Two-dimensional H in an anisotropic trap, odd in x: a short moment bootstrap, with its complete proof

An electron moves in the xz plane at distance r from a charge 1 fixed at the origin, and at distance ρ from the z axis. A harmonic trap centred on the origin has frequency 0.04 along z and 0.15 across. E is the lowest level that is odd in x. In atomic units
  H = −∇²/2 + V, with V = −1/r + 9ρ²/800 + z²/1250.
A large variational calculation gives a computed E, which guides the searches but is not used in the proofs. The task is to bound E from both sides without a basis set, by a proof that can be checked by hand.

The configurations are 0 ≤ ρ ≤ r, and V = −1/r + r²/1250 + 209ρ²/20000. The lowest state is unique and has no nodes beyond those that its symmetry forces, so it is χ times a function of r and ρ², where χ = x. As ∇²χ = 0, ∇²(χf) = χΔf, where Δf = ∇²f + 2∇χ·∇f/χ. Then, off the axis,
  |∇r|² = 1, |∇ρ|² = 1, ∇r·∇ρ = ρ/r, Δr = 3/r, Δρ = 2/ρ.

Let ψ be the lowest state, ⟨X⟩ the mean of X with weight |ψ|², and g = ∇ ln(ψ/χ). For any function f, ⟨f(H − E)⟩ = 0, which after integrating by parts reads
  ⟨f|g|²/2 + f(V − E) − Δf/4⟩ = 0.
For any vector field Y, integrating by parts gives
  ⟨Y·g + div Y/2⟩ = 0,
where div includes the weight |χ|², so that div(h∇v) = ∇h·∇v + hΔv. Here Y and ∇f must stay bounded near the charges, have no jumps, and grow at most like a power, so that no boundary term is left. The bootstrap keeps a few of these identities, forgets that they come from a wave function, and allows any probability distribution of the configuration and of g that satisfies them. The bound is the lowest energy of any allowed distribution. An identity that this distribution already satisfies can't improve it alone. One that it violates may not either, if other distributions tie with it. To prove a bound, add the identities with multipliers, so that f and Y become sums, and κ multiplies the virial theorem, ⟨|g|²/2 − V′/2⟩ = 0, where V′ is the derivative of V with respect to a dilation, which multiplies each term by its degree in length. Completing the square in g gives
  ⟨f(V − E) − κV′/2 − Δf/4 + div Y/2 − |Y|²/(2(f + κ))⟩ ≤ 0, provided that f ≥ 0 and f + κ ≥ 0.
So if the function in these brackets is nowhere negative with E₀ in place of E, then (E − E₀)⟨f⟩ ≥ 0, and E ≥ E₀. “Proved” means that this was verified rigorously for all configurations by Bernstein subdivision. Proved bounds are rounded outwards. Limits are for ε → 0⁺, and a vanishing probability can still add to a mean that is large there. The distributions are rounded, so they meet even the kept identities only to within about 3% of their terms.

Each round scans a list of 11 simple identities for single additions, taking each f with its matching Y. It also looks for groups, by adding all the identities up to some degree and, if they gain, dropping the least useful in turn. It sets aside additions that gain too little, are numerically doubtful, or would bring more than 6 new identities or 12 in all. Of the rest it keeps the one with the largest estimate of ln(old gap/new gap)/(n + 1), even if another has a better bound. Here n is the number of identities added, and the gap is to the computed E. Any other additions shown are picked afterwards, and only if their bounds are worse and don't nearly tie. The tests on the distributions also come afterwards, and play no part in the choice.

Start with (1) and (2):
  (1) f = 1: ⟨|g|²⟩/2 − ⟨1/r⟩ + ⟨r²⟩/1250 + 209⟨ρ²⟩/20000 − E = 0.
  (2) Y = ∇r: ⟨∇r·g⟩ + 3⟨1/r⟩/2 = 0.
With f = 1 and Y = 0.68∇r, E ≥ −0.219 is proved.
The allowed distribution with the lowest energy is about this one (computed), which no wave function has:
  probability 1 at r = 2.2, ρ = 0 (along the axis), with g = −0.68∇r

Round 1. Some of the candidate identities, tested on this distribution with E = −0.219:
  (3) The virial theorem, from ⟨[H, G]⟩ = 0 for the generator G of dilations: ⟨|g|²⟩/2 − ⟨1/r⟩/2 − ⟨r²⟩/1250 − 209⟨ρ²⟩/20000 = 0.
    Here the left side is 0.231 − 0.227 − 0.004 + 0 ≈ 0.000.
  (4) Y = ρ∇ρ: ⟨ρ∇ρ·g⟩ + 3/2 = 0.
    Here the left side is 0 + 1.50 ≈ 1.50.
Adding identities to those kept so far would give (computed):
  (3): no gain (meaning under about 1% of what is left to gain)
  (4): E ≥ −0.174
Keep (4). The optimum is near f = 1 and Y = 0.688∇r + 0.0458ρ∇ρ.
The search goes on, and adds identities in six more rounds. A short proof is then sought for each round in turn, from the last back, and this is the latest round that gives one. The best bound proved along the way, by Bernstein subdivision, is E ≥ −0.152231, with f = 1 + 0.067r + 0.0006r² + 0.001244ρ², Y = (0.72494 + 0.0698r + 0.0015r² + 0.002ρ²)∇r + (0.014871ρ + 0.01282rρ)∇ρ and κ = 0.074.

For a short proof, settle for E₀ = −0.177. Try larger and larger scales for the multipliers, rounding them to whole numbers one at a time and optimizing the rest again. The shortest proof found has f = 18 and Y = 12∇r + ρ∇ρ. Then
  Δf = 0
  div Y = 36/r + 3
  |Y|² = 144 + 24ρ²/r + ρ²
  U = f(V − E₀) − Δf/4 + div Y/2 = 4.686 + 0.0144r² + 0.1881ρ²
No term of f is negative, so it remains to show that 2fU ≥ |Y|². Multiply by D = 5000r, which is positive:
  2DU = 46860r + 144r³ + 1881rρ²
  D|Y|² = 720000r + 120000ρ² + 5000rρ²
  N = D(2fU − |Y|²) = 123480r − 120000ρ² + 2592r³ + 28858rρ²
Put r = ρ + v, with ρ ≥ 0 and v ≥ 0. Then
  N = 123480ρ + 123480v − 120000ρ² + 31450ρ³ + 36634ρ²v + 7776ρv² + 2592v³
Rounding each coefficient down gives N ≥ 10Q, where
  Q = 12300ρ + 12300v − 12000ρ² + 3140ρ³ + 3660ρ²v + 777ρv² + 259v³ = 3000ρ(2 − ρ)² + 300ρ + 12300v + 140ρ³ + 3660ρ²v + 777ρv² + 259v³
In the final forms, every term is a product of squares and of factors that are nonnegative in the allowed ranges, so N ≥ 0 everywhere, and E ≥ −0.177.

For an upper bound, try ψ = χP exp(−S), with S = αr and P a polynomial. With the parameters optimized (computed), a constant polynomial gives −0.1462.
For one more term in it, eight candidates are tried. The best, and a few of those that do clearly worse, would give:
  rρ²: −0.1500
  ρ²: −0.1510
  r: −0.1501
Keep ρ².

Take S = 3r/4 and P = 55 − ρ². By the variational principle E ≤ ⟨WP² + |∇P|²/2⟩/⟨P²⟩, where ⟨X⟩ is now the mean of X with weight |χ|² exp(−2S). Here
  W = V + ΔS/2 − |∇S|²/2 = 1/(8r) − 9/32 + r²/1250 + 209ρ²/20000
  P² = 3025 − 110ρ² + ρ⁴
  |∇P|²/2 = 2ρ²
Averaged over directions with weight |χ|², ρ² → 3r²/4, ρ⁴ → 5r⁴/8 and ρ⁶ → 35r⁶/64. The radial integral has the weight r³, with r from 0 to ∞. Every integrand is then a polynomial times an exponential, and ∫rⁿ exp(−kr) = n!/kⁿ⁺¹. This gives ⟨1/r⟩ = 1/2, ⟨ρ²/r⟩ = 2, ⟨r²⟩ = 80/9, ⟨ρ²⟩ = 20/3, ⟨ρ⁴/r⟩ = 200/9, ⟨r²ρ²⟩ = 1120/9, ⟨ρ⁴⟩ = 2800/27, ⟨r²ρ⁴⟩ = 89600/27 and ⟨ρ⁶⟩ = 78400/27.
With the exact means, ⟨P²⟩ = 64675/27 and ⟨WP² + |∇P|²/2⟩ ≈ −360.93, which proves E ≤ −0.1506.

Together, −0.177 ≤ E ≤ −0.1506, a window of 0.0264.